45 particles with the inverse-cube repulsion 1/r³ in a periodic 2D cell

45 identical classical particles lie in a periodic cell of area 45, which is a 60° rhombus. They and their images interact by v(r) = 1/r³. Enclose e₀, the least value of the energy per particle e.

Bounds, including those on the frustration, are rounded outwards (lower ones down, upper ones up). Gaps come from the printed bounds.

The edges are 7.208, 7.208, and the wave exp(2πik·x) with indices (n₁ n₂) has k² = q/38.971, where q = n₁² + n₂² − n₁n₂. Take Ewald's split v = s + w with s = ∫ exp(−τr²) τ^(1/2) dτ/Γ(3/2) over τ > π, and let a hat denote the Fourier transform. Then e = b + ½ Σ s(r) + ½ Σ m ŵ(k). The first sum is over a particle's partners and images, averaged over particles, and the second over k ≠ 0, with m = |Σ exp(2πik·x)|²/2025. The constant is b = [ŵ(0) − w(0)]/2 = 4.18879. Both sums are nonnegative, so e₀ ≥ 4.188.

A Bravais lattice fits if its reciprocal basis has integer indices with determinant ±45. The best found are:
basis | q | first three r (partners) | ½ Σ s | ½ Σ m ŵ | e, at most
(7 4) (1 7) | 37, 43 | 0.974 (2), 1.05 (2), 1.271 (2) | 0.19514 | 0.12325 | 4.5072
(2 −5) (7 5) | 39, 39 | 1 (4), 1.387 (2), 1.442 (2) | 0.2008 | 0.1265 | 4.5161
(1 6) (8 3) | 31, 49 | 0.892 (2), 1.121 (2), 1.424 (2) | 0.280 | 0.165 | 4.634
(3 6) (9 3) | 27, 63 | 0.832 (2), 1.271 (4), 1.665 (2) | 0.409 | 0.224 | 4.822
The best of 304 numerical descents is lower by 0.0329. A particle's nearest partners average 0.13 at 0.94, 0.13 at 0.96, 0.13 at 0.98, 0.27 at 1.00, 2.93 at 1.01–1.08 and 0.27 at 1.09–1.10, and its verified energy gives e₀ ≤ 4.4743.

Following Delsarte and Yudin, move a function g(x) = Σ g_k cos(2πk·x)/45 from the first sum to the second. Both stay nonnegative if g lies below s summed over images and g_k ≥ −ŵ(k), and the bound rises by [g₀ − g(0)]/2. Linear programs find g, and Taylor bounds on boxes prove the inequality. Gaps are relative to the 0.286 between b and the upper bound. Unused waves have g_k = 0, so their ½ Σ m ŵ is dropped, which is listed for the best trial on the same scale. The relaxed (dual) optimum can give an unused wave an impossible m ≤ −0.002, and the first with k² < 5.5 is named.
q up to | waves | lower bound | gap | dropped | violated | seconds
13 | 54 | 4.232 | 85% | 39% | m(4 4) = −0.36 | 0.1
25 | 90 | 4.307 | 58% | 38% | m(6 3) = −0.16 | 0.2
43 | 162 | 4.360 | 40% | 4.8% | m(8 7) = −0.13 | 0.2
84 | 312 | 4.4461 | 9.9% | under 0.1% | m(10 9) = −0.062 | 0.2
129 | 474 | 4.4491 | 8.8% | under 0.1% | m(12 11) = −0.010 | 0.5
196 | 720 | 4.4494 | 8.7% | under 0.1% | m(16 11) = −0.053 | 0.97
So 4.4494 ≤ e₀ ≤ 4.4743.

Some waves of the best certificate, with m averaged over those related by symmetry (uncertified; 0 means zero within the solvers' tolerance):
indices | number | q | k | ŵ | ŵ + g_k | m, relaxed | m, trial
(1 1) | 6 | 1 | 0.160 | 7.24 | 7.99 | 0 | 1×10⁻⁵
(2 1) | 6 | 3 | 0.277 | 4.54 | 5.12 | 0 | 2×10⁻⁵
(2 2) | 6 | 4 | 0.320 | 3.77 | 4.28 | 0 | 5×10⁻⁵
(5 4) | 12 | 21 | 0.734 | 0.406 | 0.359 | 0 | 0.0003
(5 5) | 6 | 25 | 0.801 | 0.262 | 0.192 | 0 | 0.0002
(6 3) | 6 | 27 | 0.832 | 0.212 | 0.131 | 0 | 0.00061
(6 4) | 12 | 28 | 0.848 | 0.190 | 0.110 | 0 | 0.0003
(6 5) | 12 | 31 | 0.892 | 0.139 | 0.0631 | 0 | 0.0033
(6 6) | 6 | 36 | 0.961 | 0.0834 | 0.017 | 0 | 0.0026
(7 4) | 12 | 37 | 0.974 | 0.0754 | 0.0089 | 0 | 0.011
(7 5) | 12 | 39 | 1.000 | 0.0617 | 0.0038 | 0 | 0.029
(7 6) | 12 | 43 | 1.050 | 0.0415 | 0 | 0.30 | 0.30
(8 4) | 6 | 48 | 1.110 | 0.0255 | 0 | 0.13 | 0.0002
(7 7) | 6 | 49 | 1.121 | 0.0231 | 0 | 0.27 | 0.069
(8 5) | 12 | 49 | 1.121 | 0.0231 | 0 | 0.0077 | 0.0038
(8 6) | 12 | 52 | 1.155 | 0.0173 | 0.0022 | 0 | 0.049
(8 7) | 12 | 57 | 1.209 | 0.0108 | 0.0046 | 0 | 0.041
(9 5) | 12 | 61 | 1.251 | 0.00738 | 0.012 | 0 | 0.0020
(9 6) | 12 | 63 | 1.271 | 0.00612 | 0.013 | 0 | 0.0027
(8 8) | 6 | 64 | 1.281 | 0.00558 | 0.0084 | 0 | 0.019
Over all waves, and from unrounded values, the trial's ½ Σ (ŵ + g_k) m is 48% of the gap, with 5% from (6 5), and its pairs' s − g is the rest.

The infinite triangular crystal has e = 4.4464. This cell provably frustrates it, by between 0.0030 and 0.028 per particle.